A trapped atom with Weyl spin–orbit coupling

A spin-½ particle in three continuum dimensions has H = ½p² + ½r² + 1.5σ·p + 0.1σ·L, with Pauli matrices σ and ħ = m = 1. Enclose E, the second level of total angular momentum J = 5/2.

Bounds, including intermediate ones, are rounded outwards (lower ones down, upper ones up). Relative gaps and percentages come from the printed numbers.

The oscillator states (n, ℓ) in this sector have ℓ = 2 or 3, and energy 2n + ℓ + 3/2. On them σ·L = 2 and −4. The term in σ·p joins (n, 2) to (n, 3), with the squared element 2.25(n + 7/2), and (n, 3) to (n + 1, 2), with 2.25(n + 1). The sector is a chain with energies aᵢ and bonds bᵢ from i to i + 1:
i | n, ℓ | aᵢ | bᵢ²
0 | 0, 2 | 3.7 | 7.875
1 | 0, 3 | 4.1 | 2.25
2 | 1, 2 | 5.7 | 81/8
3 | 1, 3 | 6.1 | 4.5
4 | 2, 2 | 7.7 | 99/8
5 | 2, 3 | 8.1 | 6.75
6 | 3, 2 | 9.7 | 14.625
7 | 3, 3 | 10.1 | 9
8 | 4, 2 | 11.7 | 16.875
9 | 4, 3 | 12.1 | 11.25
10 | 5, 2 | 13.7 | 19.125
11 | 5, 3 | 14.1 | 13.5
12 | 6, 2 | 15.7 | 21.375
13 | 6, 3 | 16.1 | 15.75

Cutting the chain gives upper bounds. For lower bounds, Cauchy–Schwarz trades each bond b of the tail for shifts −w and −b²/w of its two sites. If the tail then stays above ε, there are at most as many levels below ε as negative pivots dᵢ = aᵢ − ε − bᵢ²/dᵢ₊₁.

Keep 6 sites, with w alternating between 1.3 and 2.3 from b₅ on. Site 6 becomes 9.7 − 2.3 − 6.75/1.3 ≥ 2.207, and site 7 becomes 10.1 − 1.3 − 14.625/2.3 ≥ 2.441. Every two sites these rise by 0.27 and 1.0. At ε = 2.156:
  d₅ = 5.944 − 1.3 ≈ 4.644
  d₄ = 5.544 − (99/8)/4.644 ≈ 2.8793
  d₃ = 3.944 − 4.5/2.8793 ≈ 2.3811
  d₂ = 3.544 − (81/8)/2.3811 ≈ −0.7082
  d₁ = 1.944 + 2.25/0.7082 ≈ 5.121
  d₀ = 1.544 − 7.875/5.121 ≈ 0.0062
With one negative pivot, E ≥ 2.156. The plain cut at ε = 2.257 has
  d₅ = 5.843
  d₄ = 5.443 − (99/8)/5.843 ≈ 3.32508
  d₃ = 3.843 − 4.5/3.32508 ≈ 2.48965
  d₂ = 3.443 − (81/8)/2.48965 ≈ −0.62384
  d₁ = 1.843 + 2.25/0.62384 ≈ 5.4497
  d₀ = 1.443 − 7.875/5.4497 ≈ −0.0020
With two negative pivots, E ≤ 2.257.

Keep 12 sites, with w alternating between 1.2 and 1.7 from b₁₁ on. Site 12 becomes 15.7 − 1.7 − 13.5/1.2 ≥ 2.7500000, and site 13 becomes 16.1 − 1.2 − 21.375/1.7 ≥ 2.3264705. Every two sites these rise by 0.13 and 0.68. At ε = 2.1614564:
  d₁₁ = 11.9385436 − 1.2 ≈ 10.7385436
  d₁₀ = 11.5385436 − 19.125/10.7385436 ≈ 9.7575758345
  d₉ = 9.9385436 − 11.25/9.7575758345 ≈ 8.7855932985
  d₈ = 9.5385436 − 16.875/8.7855932985 ≈ 7.6177854421
  d₇ = 7.9385436 − 9/7.6177854421 ≈ 6.75709788085
  d₆ = 7.5385436 − 14.625/6.75709788085 ≈ 5.37415287222
  d₅ = 5.9385436 − 6.75/5.37415287222 ≈ 4.68253169254
  d₄ = 5.5385436 − (99/8)/4.68253169254 ≈ 2.89574248032
  d₃ = 3.9385436 − 4.5/2.89574248032 ≈ 2.38453801056
  d₂ = 3.5385436 − (81/8)/2.38453801056 ≈ −0.7075619161
  d₁ = 1.9385436 + 2.25/0.7075619161 ≈ 5.118477326
  d₀ = 1.5385436 − 7.875/5.118477326 ≈ 0.00000010
With one negative pivot, E ≥ 2.1614564. The plain cut at ε = 2.1614617 has
  d₁₁ = 11.9385383
  d₁₀ = 11.5385383 − 19.125/11.9385383 ≈ 9.9365834
  d₉ = 9.9385383 − 11.25/9.9365834 ≈ 8.8063584
  d₈ = 9.5385383 − 16.875/8.8063584 ≈ 7.62230923
  d₇ = 7.9385383 − 9/7.62230923 ≈ 6.75779376
  d₆ = 7.5385383 − 14.625/6.75779376 ≈ 5.37437045
  d₅ = 5.9385383 − 6.75/5.37437045 ≈ 4.682577241
  d₄ = 5.5385383 − (99/8)/4.682577241 ≈ 2.895762887
  d₃ = 3.9385383 − 4.5/2.895762887 ≈ 2.384543662
  d₂ = 3.5385383 − (81/8)/2.384543662 ≈ −0.7075571527
  d₁ = 1.9385383 + 2.25/0.7075571527 ≈ 5.118493434
  d₀ = 1.5385383 − 7.875/5.118493434 ≈ −0.00000035
With two negative pivots, E ≤ 2.1614617.

In exact arithmetic, with gaps relative to the oscillator energy 1:
sites | first w | lower | upper | relative gap | seconds
2 | 1.5 | 1.1 | 6.8 | 5.7 | 0.04
3 | 3.7 | 1.4 | 5.2 | 3.8 | 0.03
4 | 1.7 | 2.09 | 2.86 | 0.77 | 0.04
5 | 2.8 | 2.12 | 2.49 | 0.37 | 0.04
6 | 1.3 | 2.156 | 2.257 | 0.10 | 0.04
8 | 1.2 | 2.1613 | 2.1685 | 0.0072 | 0.03
10 | 1.2 | 2.16144 | 2.16171 | 2.7e-4 | 0.04
12 | 1.2 | 2.1614564 | 2.1614617 | 5.3e-6 | 0.03
15 | 1.7 | 2.1614567220 | 2.1614567296 | 7.6e-9 | 0.03

The eigenstate's weights on sites 0 to 11 are about 0.13676, 0.04111, 0.18475, 0.32899, 0.17655, 0.09964, 0.02329, 0.00746, 0.00116, 2.5e-4, 3.0e-5 and 4.9e-6 (uncertified). Second-order perturbation theory from site 1 gives 4.1 + 7.875/0.4 − 2.25/1.6 ≈ 22.381, which is above the best upper bound by 2020% of 1.

The lowest level at four values of J:
J | without σ·p | lower | upper
1/2 | 1.5 | −0.40844 | −0.40843
3/2 | 2.6 | 0.09532 | 0.09533
5/2 | 3.7 | 0.68253 | 0.68254
7/2 | 4.8 | 1.32004 | 1.32005
Of these, J = 1/2 is the lowest.